Raising a lower bound with T1 and T2 operators, a few at a time: 5 electrons in 4 orbitals of AlN⁻ at 1.48 Å

AlN⁻, with its nuclei 1.48 Å apart along z. We keep 5 electrons in 4 localized ROHF/cc-pVDZ orbitals of the doublet, and freeze the other 16. Filled in the mean field: 1 = s(Al), 2 = πx(Al–N). Half filled: 3 = pz(N). Empty: 4 = πx*(Al–N).

Let a_p and b_p remove an up and a down electron from orbital p, and E_pq = a_p†a_q + b_p†b_q. Then H = Σ h_pq E_pq + ½ Σ (pq|rs) (E_pq E_rs − δ_qr E_ps) is defined by these rounded integrals, with h_pq = h_qp and (pq|rs) = (qp|rs) = (rs|pq). Any others are set to zero. That can drop small repulsion integrals. With that and the rounding, this H is only a model of the active space. Energies are in millihartree.
h11 = −1151, h22 = −1627, h33 = −1700, h44 = −1072, h13 = 189, h24 = 240
(11|11) = 337, (11|22) = 241, (11|33) = 236, (11|44) = 287, (22|22) = 519, (22|33) = 511, (22|44) = 347, (33|33) = 642, (33|44) = 339, (44|44) = 322
(12|12) = 10, (13|13) = 24, (14|14) = 50, (23|23) = 27, (24|24) = 85, (34|34) = 12
(11|13) = 18, (11|24) = 21, (22|13) = −63, (22|24) = −126, (33|13) = −87, (33|24) = −144, (44|13) = −17, (44|24) = −31
(12|14) = 19, (12|23) = −6, (12|34) = 4, (13|24) = 31, (14|23) = 2, (14|34) = 3, (23|34) = −14

E₀ is the lowest energy of this finite-basis H for 5 electrons with total spin 1/2. ⟨H⟩ is linear in the moments γ_pq = ⟨E_pq⟩ and Γ(pq|rs) = ⟨E_pq E_rs⟩ − δ_qr γ_ps, the spin-free one- and two-electron reduced density matrices (RDMs). As H is real, we can take the state to be real, with γ_pq = γ_qp and Γ(pq|rs) = Γ(rs|pq) = Γ(qp|sr). Minimizing ⟨H⟩ over all values of the moments that meet a chosen set of necessary conditions is a semidefinite program, and gives a lower bound (the variational 2-RDM method, or bootstrap).

Our operators are the excitations E_pq, the triplet excitations M_pq = √6 b_p†a_q, the singlet pairs S_pq = b_q a_p + b_p a_q, the triplet pairs T_pq = √6 a_q a_p, the hole pairs S† and T†, and c_p = √2 a_p and c†. The square roots only clear fractions. Averaging a state over all directions of its spin leaves γ and Γ unchanged, so we always do so, for trial states too. Then γ and Γ determine the averages of our operators' products, through ⟨a_p†a_q⟩ = γ_pq/2, ⟨a_p†b_r†b_s a_q⟩ = [2Γ(pq|rs) + Γ(ps|rq)]/6 and ⟨a_p†a_r†a_s a_q⟩ = [Γ(pq|rs) − Γ(ps|rq)]/6, and the same with a and b exchanged.

The N-representability conditions that we impose are:
- Sum rules, two for the number of electrons and one for the total spin: Σ γ_pp = 5, Σ_r Γ(pq|rr) = 4γ_pq and Σ Γ(pq|qp) = −4.
- The square O†O has ⟨O†O⟩ ≥ 0 for every real combination O of the operators in a chosen basis, so that their moment matrix ⟨A†B⟩ is positive semidefinite. It has a block for each type of operator, and the constant 1 counts as type E. Complete blocks give the P (S, T), Q (S†, T†) and G (E, M) conditions.

For a cubic operator O, the three-body terms cancel in the anticommutator {O†, O} = O†O + OO†, which we take as its square. So ⟨{O†, O}⟩ ≥ 0 is one more condition on the same moments (Erdahl). Cubic operators in the basis get blocks of their own, with entries ⟨{A†, B}⟩. The blocks Ec and Ma hold the products E_pq c_r (spin 1/2) and M_pq a_r (spin 3/2), and if complete they give the T2 condition. Sc and Ta hold S_pq c_r (spin 1/2) and T_pq a_r (spin 3/2), and give T1. Not all are independent, as S_pq c_r + S_qr c_p + S_rp c_q = 0. As in the T2′ condition, block Ec can also take linear operators L′ and L″, through ⟨(O + L′)†(O + L′) + (O + L″)(O + L″)†⟩ ≥ 0.

This H is small enough to diagonalize, so we do that first. To make a trial state, we take the main kets of the exact lowest state, and optimize and round their amplitudes. This trial state, which we don't normalize, gives an upper bound. In its kets, pq creates the singlet pair a_p†b_q† + a_q†b_p†, pp creates a_p†b_p†, and a lone p creates a_p†.
ψ = 200|11 22 3⟩ − 25|11 44 3⟩ + 21|22 33 1⟩ + 21|24 33 1⟩ − 14|22 44 3⟩ − 12|11 34 2⟩ + 4|11 24 3⟩ + 3|14 33 2⟩
Its energy is U ≈ −4034.244, and its correlation energy, counted from its first ket, is 21. The orbitals hold 1.96, 1.94, 1.03 and 0.07 electrons. By the gap we mean U minus the lower bound, and by a gain or loss a rise or fall of the lower bound. We also use E₀ to judge our progress and decide when to stop.

We start with every linear and quadratic operator in the basis. The bound is then −4038.92.

At each step we look for single operators or small groups that would rule out the current minimizer, and shortlist them, mainly by cheap estimates that use ψ. We try each candidate by solving again, and keep the one that raises the bound most per operator. Those that we show or work through are picked afterwards: the winner, and a sample that favours large gains and violations. Choices are made before rounding, and ties or very near ties are broken arbitrarily. Gains, losses and computed bounds follow from the rounded gaps, so a very small gain or loss shows as zero. Moments, matrix entries, weights and other diagnostics are each rounded from unrounded values, so they can disagree in the last digits, or show as zero when small. Numbers are computed in floating point unless they are called proved. Proved bounds are rounded outwards, and the windows between them come from the printed numbers, as do percentages. By the minimizer we mean the optimal moments, taken near their analytic centre if they aren't unique.

The dual solution is a certificate: it writes ⟨H⟩ as the bound plus nonnegative terms, such as weighted squares. A term's slack is its value in ψ, so the slacks add up to the gap and show where the bound, or ψ, falls short. In a tight certificate, an operator's square can therefore have a large weight only if the operator nearly annihilates ψ. A certificate's split into squares isn't unique, so squares that we quote in different places can come from different splits. In tables, O combines the new operators, and perhaps some already in the basis, so that its square has a negative average at the minimizer.

Step 1. The gap is 4.68. We try 22 candidates, and show 9.
Terms with most slack, taking at most one from each block: the square of E24 + 0.75 E11 + 0.66 E44 − 2.03 + … with weight 133 has 2.1; the square of S23† + 0.32 S12† + 0.26 S14† − 0.05 S34† with weight 37 has 0.7.
add | O | ⟨{O†, O}⟩ | in ψ | gain
M21a4, M41a2, M41a4 | M21a4 − 0.7 M41a4 − 0.1 M41a2 | −0.041 | 0.041 | 0.39
M33a4, M42a4 | M42a4 + 0.1 M33a4 | −0.028 | 0.012 | 0.45
M42a4 | M42a4 | −0.015 | 0.022 | 0.10
S11c2, S11c4, S22c4 | S22c4 − 0.6 S11c4 + 0.03 S11c2 | −0.063 | 0.0077 | 0.63
S11c4, S22c4 | S22c4 − 0.6 S11c4 | −0.057 | 0.014 | 0.57
S14c2, S24c1 | S14c2 + 0.4 S24c1 | −0.0090 | 0.0053 | 0.27
S14c2, S44c1 | S14c2 − 0.4 S44c1 | −0.015 | 0.015 | 0.25
T12a4 | T12a4 | −0.0018 | 0.010 | 0.01
T12a4, T23a4 | T12a4 + 0.5 T23a4 | −0.012 | 0.011 | 0.21
We keep S11c4 and S22c4. Since S11c4 takes an electron from the nearly empty πx*(Al–N), and its adjoint puts an electron into the nearly full s(Al), both nearly annihilate ψ, and its square averages to only 0.16 there. The new certificate has S11c4 in the square of S22c4 − 0.48 S11c4, with weight 15.

Step 2. The gap is 4.11. We try 23 candidates, and show 7.
Slack in each block or other part of the certificate, leaving out any that rounds to zero: E 2.37, M 0.45, S 0.14, S† 0.91, T† 0.09, Sc 0.15.
Gains from some candidates: M21a2, M21a4 and M41a2 → 0.21; M21a4, M41a2 and M41a4 → 0.18; M33a4 and M42a4 → 0.12; S12c4, S14c2 and S23c4 → 0.26; S14c2 and S44c1 → 0.16; S22c1, S24c1 and S44c1 → 0.51; T12a4 → 0.02.
A larger group can help where its members can't. So when progress is slow, we may also add many of a block's operators at once, and repeatedly drop those that the certificate needs least. Of the groups along the way that are small enough for one step (never over 14) and keep over 15% of the gain that the pruning starts with, we take the one that gains most per operator. Blocks that are hardly violated or lack fewer than four operators are left out. A dash means that the operators added gain too little to be worth pruning, or that pruning left no such group. In block Ec the pruning starts from only 64 of the missing operators.
block | lowest eigenvalue if complete | missing operators | gain from all | group left by pruning | its gain | per operator
Ec | −0.045 | 72 | 3.61 | E12c2, E12c4, E14c2, E14c4, E21c4, E22c3, E23c2, E23c4, E24c1, E41c2, E41c4, E43c4, E44c1, E44c3 | 0.99 | 0.071
Ma | −0.047 | 24 | 1.66 | M11a3, M21a2, M21a4, M23a4, M31a3, M41a2 | 1.13 | 0.19
Sc | −0.056 | 22 | 2.37 | S12c4, S14c2, S22c1, S22c3, S23c4, S34c2, S44c1, S44c3 | 1.73 | 0.22
Ta | −0.0081 | 4 | 0.05 | – | – | –
We keep S12c4, S14c2, S22c1, S22c3, S23c4, S34c2, S44c1 and S44c3.

Step 3. The gap is 2.384. We try 22 candidates, and show 8.
Slack by part: E 0.97, M 0.12, S 0.11, S† 0.23, T† 0.09, Sc 0.86.
Terms with most slack: the square of E24 + 0.51 E13 + 0.47 E11 − 1.18 + … with weight 136 has 1.0; the square of S44c1 + 0.73 S34c2 − 0.55 S14c2 − 0.52 S23c4 + … with weight 19 has 0.5.
The minimizer has Γ(44|44) = 0.053 (0.039 in ψ) and Γ(22|44) = 0.062 (0.046 in ψ). For A = M42a4 and B = M33a4,
⟨{A†, A}⟩ = 3γ44 − Γ(22|44) − 2Γ(24|42) − 3Γ(44|44) = 0.012
⟨{A†, B}⟩ = −2Γ(23|34) − Γ(24|33) = −0.248, ⟨{B†, B}⟩ = 3γ33 − 3Γ(33|33) − Γ(33|44) − 2Γ(34|43) = 2.86
So O = A + 0.1B has ⟨{O†, O}⟩ = −0.0090, against 0.012 in ψ.
Adding M33a4 and M42a4 gains 0.041, though neither helps alone.
Other candidates:
add | O | ⟨{O†, O}⟩ | in ψ | gain
M22a4, M32a3, M42a4 | M22a4 + 0.7 M42a4 + 0.1 M32a3 | −0.017 | 0.019 | 0.075
M22a4, M33a4, M42a4 | M42a4 + 0.4 M22a4 + 0.1 M33a4 | −0.015 | 0.016 | 0.086
S11c2 | S22c4 − 0.6 S11c4 + 0.03 S11c2 | −0.0056 | 0.0077 | 0.086
S11c2, S33c2, S44c2 | S44c2 + 0.2 S33c2 + 0.1 S11c2 | −0.016 | 0.013 | 0.284
S11c2, S44c2 | S44c2 + 0.4 S22c4 + 0.1 S11c2 | −0.015 | 0.011 | 0.219
S13c4 | S22c4 − 0.6 S11c4 − 0.2 S13c4 | −0.0025 | 0.013 | 0.014
S33c1 | S44c1 + 0.4 S33c1 + 0.13 S22c1 − 0.1 S44c3 | −0.0071 | 0.022 | 0.107
We keep S11c2 and S44c2.

Step 4. The gap is 2.165. We try 17 candidates, and show 7.
(a) The minimizer has Γ(22|44) = 0.062 (0.046 in ψ). For A = M22a4 and B = M32a3,
⟨{A†, A}⟩ = 3γ22 − 3Γ(22|22) − Γ(22|44) − 2Γ(24|42) = 0.0163
⟨{A†, B}⟩ = −2Γ(23|34) − Γ(24|33) = −0.229, ⟨{B†, B}⟩ = 3γ33 − Γ(22|33) − 2Γ(23|32) − 3Γ(33|33) = 2.90
So O = A + 0.08B has ⟨{O†, O}⟩ = −0.0018, against 0.010 in ψ.
Adding M22a4 and M32a3 gains 0.002, though neither helps alone.
(b) The minimizer has γ44 = 0.080 (0.067 in ψ) and Γ(34|34) = −0.015 (0.000 in ψ; coefficient 12 in ⟨H⟩, counting every term with this moment). For A = S44c1, B = S33c1, C = S22c1 and D = S44c3,
⟨{A†, A}⟩ = 8 − 4γ11 − 8γ44 + 4Γ(11|44) + 4Γ(44|44) = 0.1863
⟨{A†, B}⟩ = 4Γ(34|34) = −0.059, ⟨{B†, B}⟩ = 8 − 4γ11 − 8γ33 + 4Γ(11|33) + 4Γ(33|33) = 0.136
⟨{A†, C}⟩ = 4Γ(24|24) = −0.962, ⟨{B†, C}⟩ = 4Γ(23|23) = 0.010, ⟨{C†, C}⟩ = 8 − 4γ11 − 8γ22 + 4Γ(11|22) + 4Γ(22|22) = 7.52
⟨{A†, D}⟩ = −4γ13 + 4Γ(13|44) = 0.445, ⟨{B†, D}⟩ = −4Γ(14|34) = 0.00, ⟨{C†, D}⟩ = 0, ⟨{D†, D}⟩ = 8 − 4γ33 − 8γ44 + 4Γ(33|44) + 4Γ(44|44) = 3.84
So O = A + 0.4B + 0.13C − 0.1D has ⟨{O†, O}⟩ = −0.012, against 0.022 in ψ.
Adding S33c1 gains 0.127.
(c) The minimizer has Γ(44|44) = 0.052 (0.039 in ψ) and Γ(22|44) = 0.062 (0.046 in ψ). For A = M42a4 and B = M33a4,
⟨{A†, A}⟩ = 3γ44 − Γ(22|44) − 2Γ(24|42) − 3Γ(44|44) = 0.007
⟨{A†, B}⟩ = −2Γ(23|34) − Γ(24|33) = −0.229, ⟨{B†, B}⟩ = 3γ33 − 3Γ(33|33) − Γ(33|44) − 2Γ(34|43) = 2.87
So O = A + 0.1B has ⟨{O†, O}⟩ = −0.010, against 0.012 in ψ.
Adding M33a4 and M42a4 gains 0.098, though neither helps alone.
Gains from other candidates: S13c2 and S33c2 → 0.137; S13c4 → 0.068; S14c3 → 0.004; S34c1 → 0.046.
We keep S33c1, which takes three electrons from s(Al) and pz(N). The new certificate has S33c1 in the square of S44c1 + 0.77 S34c2 − 0.58 S14c2 + 0.06 S33c1 + …, with weight 21, and its cross terms with S33c1 supply 11 of the coefficient 12 of Γ(34|34) in ⟨H⟩.

Step 5. The gap is 2.038. We try 22 candidates, and show 4.
Gains from some candidates: M12a3, M33a4 and M42a4 → 0.113; M33a4 and M42a4 → 0.096; S13c2 → 0.014; S13c4 → 0.076.
We again add many operators at once and prune them. In block Ec the pruning starts from only 64 of the missing operators.
block | lowest eigenvalue if complete | missing operators | gain from all | group left by pruning | its gain | per operator
Ec | −0.033 | 72 | 1.538 | E22c3, E23c2, E23c4, E43c2, E43c4, E44c3 | 0.197 | 0.033
Ma | −0.018 | 24 | 0.452 | M11a3, M21a2, M21a4, M23a4, M31a3, M32a4, M41a2 | 0.382 | 0.055
Sc | −0.038 | 11 | 0.301 | S11c3, S13c4 | 0.154 | 0.077
We keep S11c3 and S13c4.

Step 6. The gap is 1.884. We try 21 candidates, and show 4.
Gains from some candidates: M21a2, M21a4, M23a4, M31a3 and M41a2 → 0.202; M33a4 and M42a4 → 0.047; S13c2, S23c1, S33c2 and S34c1 → 0.107; S23c1 → 0.015.
We again add many operators at once and prune them. In block Ec the pruning starts from only 64 of the missing operators.
block | lowest eigenvalue if complete | missing operators | gain from all | group left by pruning | its gain | per operator
Ec | −0.018 | 72 | 1.384 | E22c3, E23c2, E23c4, E24c3, E42c3, E43c2, E43c4, E44c3 | 0.296 | 0.037
Ma | −0.016 | 24 | 0.392 | M11a3, M21a2, M21a4, M23a4, M31a3, M41a2 | 0.284 | 0.047
Sc | −0.013 | 9 | 0.147 | S23c1, S34c1 | 0.065 | 0.033
We keep M11a3, M21a2, M21a4, M23a4, M31a3 and M41a2.

Step 7. The gap is 1.600. We try 18 candidates, and show 7.
Terms with most slack: the square of E24 + 0.45 E11 + 0.42 E44 − 1.33 + … with weight 137 has 0.77; the square of M21a4 + 0.36 M21a2 − 0.23 M11a3 − 0.1 M41a2 + … with weight 30 has 0.23; the square of S44c1 + 0.66 S34c2 − 0.51 S14c2 − 0.4 S23c4 + … with weight 14 has 0.21.
add | O | ⟨{O†, O}⟩ | in ψ | gain
M32a4 | M21a4 + 0.4 M32a4 + 0.35 M21a2 − 0.11 M41a2 − 0.08 M23a4 + 0.07 M31a3 | −0.0010 | 0.0041 | 0.033
M32a4, M41a4 | (no short one found with round coefficients and a sizeable violation) | – | – | 0.068
S12c3, S33c2, S33c4 | S22c4 − 0.5 S11c4 − 0.4 S13c4 − 0.4 S33c4 + 0.2 S33c2 + 0.04 S12c3 | −0.0048 | 0.0061 | 0.023
S13c2 | S44c2 + 0.25 S13c4 + 0.09 S11c2 + 0.07 S11c4 − 0.015 S13c2 | −0.00033 | 0.0038 | 0.002
S23c1, S33c2, S33c4 | S22c4 − 0.5 S11c4 − 0.5 S13c4 + 0.3 S33c2 − 0.3 S33c4 − 0.04 S23c1 | −0.0058 | 0.0066 | 0.024
S33c2 | S22c4 + 0.6 S44c2 − 0.48 S11c4 + 0.07 S11c2 + 0.06 S33c2 | −0.00074 | 0.0058 | 0.006
S34c1 | S22c4 − 0.5 S11c4 − 0.3 S13c4 − 0.2 S34c1 − 0.2 S44c2 | −0.0013 | 0.0057 | 0.021
We keep M32a4 and M41a4.

At step 7 we also tried adding many operators at once and pruning them, but got no better small group. With 23 operators added, the bound is −4035.776 and the gap is 1.532. We stop here, after trying two more steps and undoing them, because they gain little per operator. The first one's best candidate, M43a4, would gain only 0.018. Adding many operators at once and pruning them gives no better small group.

Gains from completing one block: Ec → 1.032; Ma → 0.040; Sc → 0.048; Ta → 0.000.
Completing every cubic block would leave a gap of 0.500.

To see which of the first 6 choices still matter, we take each out of the final basis in turn:
operators | gain when added | loss if removed now
S11c4, S22c4 | 0.57 | 0.355
S12c4, S14c2, S22c1, S22c3, S23c4, S34c2, S44c1, S44c3 | 1.73 | 1.136
S11c2, S44c2 | 0.219 | 0.109
S33c1 | 0.127 | 0.136
S11c3, S13c4 | 0.154 | 0.098
M11a3, M21a2, M21a4, M23a4, M31a3, M41a2 | 0.284 | 0.352

The sum-of-squares certificate for the conditions that we chose, rounded to rational numbers and verified in exact arithmetic, proves E₀ ≥ −4035.776. These are some of its main squares:
weight | operator | slack
137 | E24 + 0.44 E11 + 0.42 E44 − 1.34 + … | 0.75
31 | M21a4 + 0.28 M21a2 − 0.2 M11a3 − 0.15 M41a4 + … | 0.20
24 | S14c2 − 0.41 S44c1 − 0.35 S23c4 − 0.26 S12c4 + … | 0.09
13 | S22c4 − 0.52 S11c4 + 0.03 S13c4 + 0.03 S11c2 + … | 0.07
12 | S44c1 − 0.57 S23c4 − 0.39 S12c4 + 0.37 S34c2 + … | 0.14
5.6 | S34c2 − 0.45 S23c4 + 0.1 S12c4 − 0.09 S44c3 + … | 0.08
Since S34c2 takes an electron from the nearly empty πx*(Al–N), and its adjoint puts an electron into the nearly full πx(Al–N), both nearly annihilate ψ, and its square averages to only 0.064 there.

With the trial state, we have proved −4035.776 ≤ E₀ ≤ −4034.244, a window of 1.532, or 7.3% of ψ's correlation energy. Our earlier diagonalization gave E₀ ≈ −4034.326, so the lower bound is off by 1.450 and the upper by 0.082.